Intermediate Hamiltonians for the arctan-regularized Coulomb potential in two dimensions

In the continuum in two dimensions, H = −½∇² + V(r) in atomic units, with V(r) = −arctan(4r)/r. Bound the lowest level E with m = 0 and with |m| = 1, by splitting off a solvable Coulomb Hamiltonian H₀ and projecting the rest on N functions. Errors, in brackets, are relative to the binding energy.

Bounds are rounded outwards (lower ones down, upper ones up), and the Sturmians' κ and Z in the safe direction. Errors come from the printed numbers.

Write H = H₀ + W with W > 0. By Cauchy–Schwarz, W ≥ Σ|i⟩(B⁻¹)ᵢⱼ⟨j| for any N functions, where Bᵢⱼ = ⟨i|1/W|j⟩. Bazley takes H₀'s lowest eigenstates, so the levels are bounded below by those of an N×N matrix, but capped at the first level of H₀ that is left out. Ritz's upper bound uses ⟨i|W|j⟩ in place of B⁻¹. Integrals and eigenvalues are enclosed in interval arithmetic, and errors are measured from the middle of a validated node count's interval. The tables give that matrix's lowest eigenvalue, the cap, and the resulting bounds.

For m = 0, −1.26529825 < E < −1.26529823, and the next level is between −0.3112 and −0.3111. The base potential −1.6/r leaves W = 1.6/r − arctan(4r)/r. H₀'s levels begin −5.12, −128/225 and −0.2048, and its first two reduced radial functions are √r e^(−16r/5) and (1 − 32r/15)√r e^(−16r/15). In the first, ⟨1/W⟩ ≈ 0.605270, whose inverse 1.65216 replaces ⟨W⟩ ≈ 7.25614. For N = 2, with normalized functions, B ≈ [[0.605270, −0.492740], [−0.492740, 17.0885]] and B⁻¹ ≈ [[1.69187, 0.0487844], [0.0487844, 0.0599256]].
N | matrix's lowest | cap | lower | Ritz | lower, next level
1 | −3.468 | −128/225 | −3.47 (174%) | 2.14 (269%) | −0.569 (83%)
2 | −3.429 | −0.2048 | −3.43 (171%) | −0.76 (40%) | −0.509 (64%)
3 | −3.420 | −128/1225 | −3.42 (170%) | −0.78 (38%) | −0.503 (62%)
4 | −3.417 | −128/2025 | −3.42 (170%) | −0.78 (38%) | −0.501 (61%)
6 | −3.414 | −128/4225 | −3.42 (170%) | −0.79 (38%) | −0.500 (61%)

Bound Coulomb states are not complete, but the Sturmians Sₙ, which are √r e^(−κr) times Laguerre polynomials orthonormal in the weight 1/r, are. With a base −Z/r, they make H₀ + ½κ² diagonal, with entries κ(n + 0.5) − Z for n = 0, 1, …. Projecting W on Sₙ/r then proves E ≥ −½κ² if that diagonal plus B⁻¹ is positive, and no omitted entry is negative. Any Z ≥ 1.6 keeps W positive, and Z is taken about as large as the omitted entries allow. The Ritz column uses its own κ, at which −½κ² is its result. For N = 1, κ = 1.5977 and Z = 2.39 give the entries −1.59115 and 0.00655, and B⁻¹ ≈ 1.591196 lifts the first to 0.000046. For N = 2, κ = 1.59127 and Z = 3.9 give the entries −3.104365, −1.513095 and 0.078175. Then B ≈ [[0.31763338, −0.036742269], [−0.036742269, 0.36045692]], and the sum [[0.0814832, 0.324741], [0.324741, 1.29426]] has determinant 3.7×10⁻⁶.
N | κ | Z | lower | Sturmian Ritz | time
1 | 1.5977 | 2.39 | −1.277 (0.92%) | −1.06 (16%) | 80 ms
2 | 1.59127 | 3.9 | −1.26608 (0.062%) | −1.2576 (0.61%) | 0.2 s
3 | 1.590829 | 5.5 | −1.265369 (0.0056%) | −1.26444 (0.068%) | 0.2 s
4 | 1.5907932 | 7.1 | −1.265312 (0.0011%) | −1.26519 (0.0086%) | 0.4 s
6 | 1.590788 | 10.3 | −1.2653033 (0.00040%) | −1.2652919 (0.00050%) | 0.8 s
From below, one Sturmian beats the best result with six bound states.

For |m| = 1, −0.41899605 < E < −0.41899604, and the next level is between −0.1674 and −0.1673. With the base −1.6/r, H₀'s levels begin −128/225, −0.2048 and −128/1225, and its first two reduced radial functions are r^(3/2) e^(−16r/15) and (1 − 32r/75)r^(3/2) e^(−16r/25). In the first, ⟨1/W⟩ ≈ 13.415931, whose inverse 0.0745382 replaces ⟨W⟩ ≈ 0.195164. For N = 2, with normalized functions, B ≈ [[13.41593, −10.04241], [−10.04241, 81.12812]] and B⁻¹ ≈ [[0.0821501, 0.0101689], [0.0101689, 0.0135849]].
N | matrix's lowest | cap | lower | Ritz | lower, next level
1 | −0.4944 | −0.2048 | −0.495 (18%) | −0.373 (11%) | −0.205 (22%)
2 | −0.4871 | −128/1225 | −0.488 (16%) | −0.394 (6.0%) | −0.191 (14%)
3 | −0.4847 | −128/2025 | −0.485 (16%) | −0.397 (5.2%) | −0.190 (14%)
4 | −0.4836 | −128/3025 | −0.484 (16%) | −0.398 (5.0%) | −0.189 (13%)
6 | −0.4827 | −128/5625 | −0.483 (15%) | −0.399 (4.8%) | −0.188 (12%)

The deeper base −6.8/r, tuned for N = 6, has the levels −2312/225, −3.6992 and −2312/1225. In its lowest state, ⟨1/W⟩ ≈ 0.0772594, whose inverse 12.9434 replaces ⟨W⟩ ≈ 18.0222. For N = 2, with normalized functions, B ≈ [[0.0772594, −0.0305915], [−0.0305915, 0.244612]] and B⁻¹ ≈ [[13.6177, 1.70305], [1.70305, 4.30109]].
N | matrix's lowest | cap | lower | Ritz | lower, next level
1 | 2.668 | −3.6992 | −3.70 (783%) | 7.75 (1950%) | −3.70 (2110%)
2 | −0.2138 | −2312/1225 | −1.89 (351%) | −0.083 (80%) | −1.89 (1030%)
3 | −0.41240 | −2312/2025 | −1.142 (173%) | −0.401 (4.3%) | −1.142 (582%)
4 | −0.42082 | −2312/3025 | −0.765 (83%) | −0.4171 (0.45%) | −0.765 (357%)
6 | −0.42087 | −2312/5625 | −0.4209 (0.45%) | −0.4172 (0.43%) | −0.412 (146%)
The cap sets the lower bound on E at N = 1, 2, 3 and 4.

With Sturmians, the entries are κ(n + 1.5) − Z. For N = 1, κ = 0.9171 and Z = 2.29 give the entries −0.91435 and 0.00275, and B⁻¹ ≈ 0.914508 lifts the first to 0.00016. For N = 2, κ = 0.9157 and Z = 3.2 give the entries −1.82645, −0.91075 and 0.00495. Then B ≈ [[0.5457246, −0.03118438], [−0.03118438, 0.5530906]], and the sum [[0.0118990, 0.103650], [0.103650, 0.903116]] has determinant 2.9×10⁻⁶.
N | κ | Z | lower | Sturmian Ritz | time
1 | 0.9171 | 2.29 | −0.4206 (0.38%) | −0.4104 (2.1%) | 80 ms
2 | 0.9157 | 3.2 | −0.41926 (0.063%) | −0.4176 (0.33%) | 0.2 s
3 | 0.915498 | 4.1 | −0.419069 (0.017%) | −0.41863 (0.087%) | 0.3 s
4 | 0.915447 | 5 | −0.419022 (0.0062%) | −0.41885 (0.035%) | 0.6 s
6 | 0.9154235 | 6.8 | −0.4190001 (0.00097%) | −0.418971 (0.0060%) | 0.9 s
From below, one Sturmian beats the best result with six bound states.